Quantum Max Cut on an elongated triangular cupola

On 15 qubits, hᵢⱼ = (1 − SWAPᵢⱼ)/2 projects on a singlet. Bound the top eigenvalue λ of Σ hᵢⱼ over the 27 edges 1–2, 1–6, 1–7, 1–13, 2–3, 2–8, 2–13, 3–4, 3–9, 3–14, 4–5, 4–10, 4–14, 5–6, 5–11, 5–15, 6–12, 6–15, 7–8, 7–12, 8–9, 9–10, 10–11, 11–12, 13–14, 13–15, 14–15.

Bounds are rounded outwards (lower ones down, upper ones up). Percentages come from the printed bounds, and the share of λ that the matching achieves is rounded down.

Any state's score bounds λ from below. A maximum cut, {1,3,5,8,10,12,14,15} | {2,4,6,7,9,11,13}, misses 2–13, 3–14, 5–15, 14–15, and scores 23/2 as a product state. Singlets on the matching 1–13, 2–3, 4–14, 5–15, 6–12, 8–9, 10–11 leave 1/4 on the other edges, and score 7 + 20/4 = 12.

From above, a star of d edges has Σh ≤ (d+1)/2, so the positive parts of 2⟨h⟩ − 1 form a fractional matching. Its dual, yᵢ + yⱼ ≥ 1 with y = 1/2 on every vertex, gives λ ≤ (27 + 7.5)/2 = 17.25.

Squares of Hermitian operators are nonnegative, and expand by h² = h and {hᵢⱼ, hᵢₖ} = (hᵢⱼ + hᵢₖ − hⱼₖ)/2. Images are under the 6 symmetries generated by (1 2)(3 6)(4 5)(7 8)(9 12)(10 11)(14 15) and (1 3 5)(2 4 6)(7 9 11)(8 10 12)(13 14 15).
  (10 − 2h₁,₂ − 5(h₁,₆ + h₁,₇) − 4h₁,₁₃)² = 100 − 22h₁,₂ − 47.5(h₁,₆ + h₁,₇) − 40h₁,₁₃ − 5(h₂,₆ + h₂,₇) − 4h₂,₁₃ − 12.5h₆,₇ − 10(h₆,₁₃ + h₇,₁₃), weight 3, 6 images
  (2 − (h₁,₇ + h₇,₈ + h₇,₁₂))² = 4 − 2(h₁,₇ + h₇,₈ + h₇,₁₂) − 0.5(h₁,₈ + h₁,₁₂ + h₈,₁₂), weight 72, 6 images
  (3 − 2(h₁,₂ + h₁,₁₃ + h₂,₁₃))² = 9 − 6(h₁,₂ + h₁,₁₃ + h₂,₁₃), weight 26, 3 images
  (3 − 2(h₁₃,₁₄ + h₁₃,₁₅ + h₁₄,₁₅))² = 9 − 6(h₁₃,₁₄ + h₁₃,₁₅ + h₁₄,₁₅), weight 48
The weighted sum is ≥ 0, with constant 6×3×100 + 6×72×4 + 3×26×9 + 48×9 = 4662. Dropping non-edges, each coefficient of −h should reach 288:
  1–2, 3–4, 5–6: 2×3×22 + 26×6 = 288
  1–6, 2–3, 4–5: 2×3×47.5 = 285, short by 3 each
  1–7, 2–8, 3–9, 4–10, 5–11, 6–12: 3×47.5 + 72×2 = 286.5, short by 1.5 each
  1–13, 2–13, 3–14, 4–14, 5–15, 6–15: 3×40 + 3×4 + 26×6 = 288
  7–8, 9–10, 11–12: 2×72×2 = 288
  7–12, 8–9, 10–11: 2×72×2 = 288
  13–14, 13–15, 14–15: 48×6 = 288
Since h ≤ 1, λ ≤ (4662 + 18)/288 = 16.25.

Diagonalization certifies 14.8766 ≤ λ ≤ 14.8767. Measured from the lower end, the stars are 16% off and these squares 9.2%. At level k of a hierarchy, a semidefinite program finds the best sum of squares of degree-k polynomials in Paulis or swaps:
  Pauli level 1 (21 moments): λ ≤ 22.1898, 49% off
  swap level 1 (735 moments, 0.4 s): λ ≤ 15.5073, 4.2% off
  Pauli level 2 (735 moments, 1 s): λ ≤ 15.2339, 2.4% off

Uncertified ⟨h⟩ at swap level 1 (in brackets, one of several top eigenstates, symmetrized), for one edge of each symmetry class: 0.42 (0.49) on 1–2, 0.65 (0.65) on 1–6, 0.64 (0.67) on 1–7, 0.52 (0.40) on 1–13, 0.61 (0.56) on 7–8, 0.67 (0.66) on 7–12, 0.50 (0.48) on 13–14. The relaxation puts 31.854 on the 105 pairs within {1…15}, where a total spin ≥ 1/2 allows (15 − 1)(15 + 3)/8 = 31.5. That constraint alone gives 15.4086, closing 16% of the gap.

Total spin 15/2 scores 0. For each lower total spin S, the top eigenvalue, and its bound from swap level 1 with ⟨hS²⟩ = S(S+1)⟨h⟩ imposed:
  S = 13/2, irrep [14,1], dimension 15 − 1 = 14: x/2 ≈ 3.309, where x² − 11x + 29 = 0; bound 3.490
  S = 11/2, irrep [13,2], dimension 105 − 15 = 90: 6.357; bound 6.808
  S = 9/2, irrep [12,3], dimension 455 − 105 = 350: 8.931; bound 9.618
  S = 7/2, irrep [11,4], dimension 1365 − 455 = 910: 11.091; bound 11.810
  S = 5/2, irrep [10,5], dimension 3003 − 1365 = 1638: 12.887; bound 13.510
  S = 3/2, irrep [9,6], dimension 5005 − 3003 = 2002: 14.153; bound 14.721
  S = 1/2, irrep [8,7], dimension 6435 − 5005 = 1430: 14.877; bound 15.409
Only S = 1/2 has a bound reaching λ.

By the printed squares alone, the matching achieves 12/16.25 ≥ 73.8% of λ.